H₄³⁺ as a T: a lower bound from the local energy, built term by term

An electron moves around these fixed nuclei, with positions (x, y, z) in bohr:
  1: charge 1 at (−0.9, 0, 0)
  2: charge 1 at (2.7, 0, 0)
  3: charge 1 at (−0.9, 3.6, 0)
  4: charge 1 at (−0.9, −3.6, 0)
E is the ground-state energy. In atomic units, without the constant repulsion between the nuclei, H = −∇²/2 + V, where V is the sum over the nuclei of −(charge)/(distance from the nucleus). Write Δ for ∇².
A variational calculation with many Gaussians gives E ≈ −1.3634 (computed). The task is to prove a lower bound without a basis set.

Terms that are alike share a coefficient, and are written as sums:
  Σ is over all the nuclei
  Σ_A is over nucleus 1
  Σ_B is over nucleus 2
  Σ_C is over nuclei 3 and 4
  Σ_L is over the pairs (1, 3) and (1, 4), 3.6 apart
  Σ_M is over the pairs (2, 3) and (2, 4), 5.1 apart
  Σ_T is over the triples (1, 2, 3) and (1, 2, 4)
Inside a sum, a, b and d are the electron's distances from the first, second and third nucleus. So |∇a| = 1 and Δa = 2/a, and c = ∇a·∇b is the cosine of the angle between the directions to the two nuclei. Also r² = x² + y² + z².

The local energy of φ = exp(−S) is
  W = Hφ/φ = V + ΔS/2 − |∇S|²/2.
For any state ψ, integration by parts gives ⟨ψ|H − W|ψ⟩ = ∫|∇ψ − ψ∇φ/φ|²/2 ≥ 0, so E ≥ inf W (Barta's inequality). Here S must be finite inside the region. It may have cusps, but no kink across a surface, which would add a delta function to W. W is concave in the coefficients of S, so optimizing them is a convex problem with one constraint for each configuration, and only a few constraints are active. Limits are for ε → 0⁺. Where W diverges, the constraint is that its leading coefficient is not negative. Multipliers and optimized values are only computed. The multipliers add up to 1, apart from those where W diverges, and negligible ones are left out. “Proved” means that W ≥ the bound was verified for all configurations by interval arithmetic on boxes, with 1/r as a coordinate far away, and with each pole bounded through its coefficient. Proved bounds are rounded down, and the gaps and their percentages come from the bounds and E as printed.

Start with S = α Σ_A(a) + β Σ_B(a) + γ Σ_C(a), a product of orbitals on all the nuclei. W's poles at the nuclei must not be negative, so α ≥ 1, β ≥ 1 and γ ≥ 1. But far away all the ∇a are parallel, so |∇S|² tends to at least 16, and the best bound is only −8. S needs each cusp only near its own nucleus.

Each new term comes from a scan of simple ones, with additive constants sized from the variational calculation. Every candidate in turn is added, with all the coefficients roughly optimized, and one is picked by how close its bound comes to the computed E, with a penalty for a long formula. The other candidates shown are sampled afterwards, favouring those that gain, but leaving out any that beat it or nearly tie. Pairs of the candidates shown are tried too, though some may be skipped. A pair is kept only if it looks clearly better than those tried that include the term picked and have no tiny coefficient. The search also tries dropping a term that it added earlier. These tries are reported only when they are adopted.

Round 1. About 230 candidates are tried for a term δf, including these:
  f = ln(2 Σ_A(exp(−0.8a)) + Σ_B(exp(−0.8a)) + Σ_C(exp(−0.8a))).
  f = Σ_C(a²/(5 + a)), Δf = Σ_C(6/(5 + a) − 6a/(5 + a)² + 2a²/(5 + a)³).
  f = Σ_M(1/(a² + b²)), Δf = Σ_M(−12/(a² + b²)² + 8a²/(a² + b²)³ + 8b²/(a² + b²)³ + 16abc/(a² + b²)³).
  f = x²y²/(2 + r²)³, Δf = 2x²/(2 + r²)³ + 2y²/(2 + r²)³ − 66x²y²/(2 + r²)⁴ + 48r²x²y²/(2 + r²)⁵.
  f = y²/(5 + r²), Δf = 2/(5 + r²) − 14y²/(5 + r²)² + 8r²y²/(5 + r²)³.
  f = ln(0.5 Σ_A(exp(−0.8a)) + Σ_B(exp(−0.8a)) + Σ_C(exp(−0.8a))).
  f = Σ_T(1/(a + b + d)).
With all the coefficients optimized again:
  f | best δ | bound
  ln(2 Σ_A(exp(−0.8a)) + Σ_B(exp(−0.8a)) + Σ_C(exp(−0.8a))) | −1.3 | −1.41
  Σ_C(a²/(5 + a)) | −3.1 | −2.79
  Σ_M(1/(a² + b²)) | no gain (meaning under about 1% of what is left to gain)
  x²y²/(2 + r²)³ | no gain
  y²/(5 + r²) | no gain
  ln(0.5 Σ_A(exp(−0.8a)) + Σ_B(exp(−0.8a)) + Σ_C(exp(−0.8a))) | −1.3 | −1.52
  Σ_T(1/(a + b + d)) | −38 | −4.66
Keep ln(2 Σ_A(exp(−0.8a)) + Σ_B(exp(−0.8a)) + Σ_C(exp(−0.8a))), so that S = α Σ_A(a) + β Σ_B(a) + γ Σ_C(a) + δ ln(2 Σ_A(exp(−0.8a)) + Σ_B(exp(−0.8a)) + Σ_C(exp(−0.8a))).
With δ = −1.32, γ = 0.08, β = 0.08 and α = 0.045, E ≥ −1.41 is proved, which leaves a gap of 0.047 to the computed E.
At the optimum, the active constraints are:
  (1) (0.5, 0.7, 0.8), 1.8 from nucleus 1: multiplier 0.55
  (2) (−1.63, 0, 0), 0.73 from nucleus 1: multiplier 0.43
  (3) (2.87, 0, 0), 0.17 from nucleus 2: multiplier 0.02

Round 2. About 220 candidates are tried for a term ηf, including these:
  f = ln(Σ_A(exp(−a)) + 0.7 Σ_B(exp(−a)) + Σ_C(exp(−a))).
  f = ln(Σ_A(exp(−0.5a)) + 0.7 Σ_B(exp(−0.5a)) + Σ_C(exp(−0.5a))).
  f = Σ_L(1/(a + b)), Δf = Σ_L(−2/(a(a + b)²) − 2/(b(a + b)²) + 4(1 + c)/(a + b)³).
  f = ln(Σ_A(exp(−0.5a)) + 0.5 Σ_B(exp(−0.5a)) + Σ_C(exp(−0.5a))).
With all the coefficients optimized again:
  f | best η | bound
  ln(Σ_A(exp(−a)) + 0.7 Σ_B(exp(−a)) + Σ_C(exp(−a))) | 0.67 | −1.390
  ln(Σ_A(exp(−0.5a)) + 0.7 Σ_B(exp(−0.5a)) + Σ_C(exp(−0.5a))) | 0.54 | −1.405
  Σ_L(1/(a + b)) | 0.34 | −1.399
  ln(Σ_A(exp(−0.5a)) + 0.5 Σ_B(exp(−0.5a)) + Σ_C(exp(−0.5a))) | 0.40 | −1.404
Keep ln(Σ_A(exp(−a)) + 0.7 Σ_B(exp(−a)) + Σ_C(exp(−a))), so that S = α Σ_A(a) + β Σ_B(a) + γ Σ_C(a) + δ ln(2 Σ_A(exp(−0.8a)) + Σ_B(exp(−0.8a)) + Σ_C(exp(−0.8a))) + η ln(Σ_A(exp(−a)) + 0.7 Σ_B(exp(−a)) + Σ_C(exp(−a))).
With η = 0.66, δ = −2.26, γ = 0.096, β = 0.061 and α = −0.04, E ≥ −1.392 is proved, which leaves a gap of 0.029.

Round 3. About 210 candidates are tried for a term ζf, including these:
  f = ln(Σ_A(exp(−1.2a)) + Σ_B(exp(−1.2a)) + 0.5 Σ_C(exp(−1.2a))).
  f = Σ_M(a/(a + b)), Δf = Σ_M(2/(a(a + b)) − 2(2 + c)/(a + b)² − 2a/(b(a + b)²) + 4a(1 + c)/(a + b)³).
  f = ln(Σ(a)), for which, with m for the sum, ∇m = Σ((1)∇a), Δm = Σ(2/a) and Δf = Δm/m − |∇m|²/m².
  f = z²/(2 + r²), Δf = 2/(2 + r²) − 14z²/(2 + r²)² + 8r²z²/(2 + r²)³.
  f = 1/Σ(a), for which, with m for the sum, ∇m = Σ((1)∇a), Δm = Σ(2/a) and Δf = 2|∇m|²/m³ − Δm/m².
  f = Σ_L(1/(a + b)).
With all the coefficients optimized again:
  f | best ζ | bound
  ln(Σ_A(exp(−1.2a)) + Σ_B(exp(−1.2a)) + 0.5 Σ_C(exp(−1.2a))) | no gain
  Σ_M(a/(a + b)) | no gain
  ln(Σ(a)) | −0.70 | −1.3822
  z²/(2 + r²) | −0.011 | −1.3886
  1/Σ(a) | 4.9 | −1.3813
  Σ_L(1/(a + b)) | 0.30 | −1.3857
Keep 1/Σ(a), so that S = α Σ_A(a) + β Σ_B(a) + γ Σ_C(a) + δ ln(2 Σ_A(exp(−0.8a)) + Σ_B(exp(−0.8a)) + Σ_C(exp(−0.8a))) + η ln(Σ_A(exp(−a)) + 0.7 Σ_B(exp(−a)) + Σ_C(exp(−a))) + ζ/Σ(a).
With ζ = 5, η = 0.6, δ = −2.17, γ = 0.115, β = 0.101 and α = 0.009, E ≥ −1.3821 is proved, which leaves a gap of 0.019.

So far, S = 0.009 Σ_A(a) + 0.101 Σ_B(a) + 0.115 Σ_C(a) − 2.17 ln(2 Σ_A(exp(−0.8a)) + Σ_B(exp(−0.8a)) + Σ_C(exp(−0.8a))) + 0.6 ln(Σ_A(exp(−a)) + 0.7 Σ_B(exp(−a)) + Σ_C(exp(−a))) + 5/Σ(a)
gives E ≥ −1.3821. The gap is 1.4% of the binding energy, −E.

The search went further. Those steps are left out, as each gained little or was not proved, but they did lead to a better bound. The best one proved is E ≥ −1.3774, which leaves a gap of 0.014, and comes from
  S = 0.029 Σ_A(a) + 0.1024 Σ_B(a) + 0.098 Σ_C(a) − 2.09 ln(2 Σ_A(exp(−0.8a)) + Σ_B(exp(−0.8a)) + Σ_C(exp(−0.8a))) + 0.56 ln(Σ_A(exp(−a)) + 0.7 Σ_B(exp(−a)) + Σ_C(exp(−a))) + 5.6/Σ(a) − 0.14 ln(Σ(1/(10 + a²))) + 0.8x²y²/(5 + r²)³.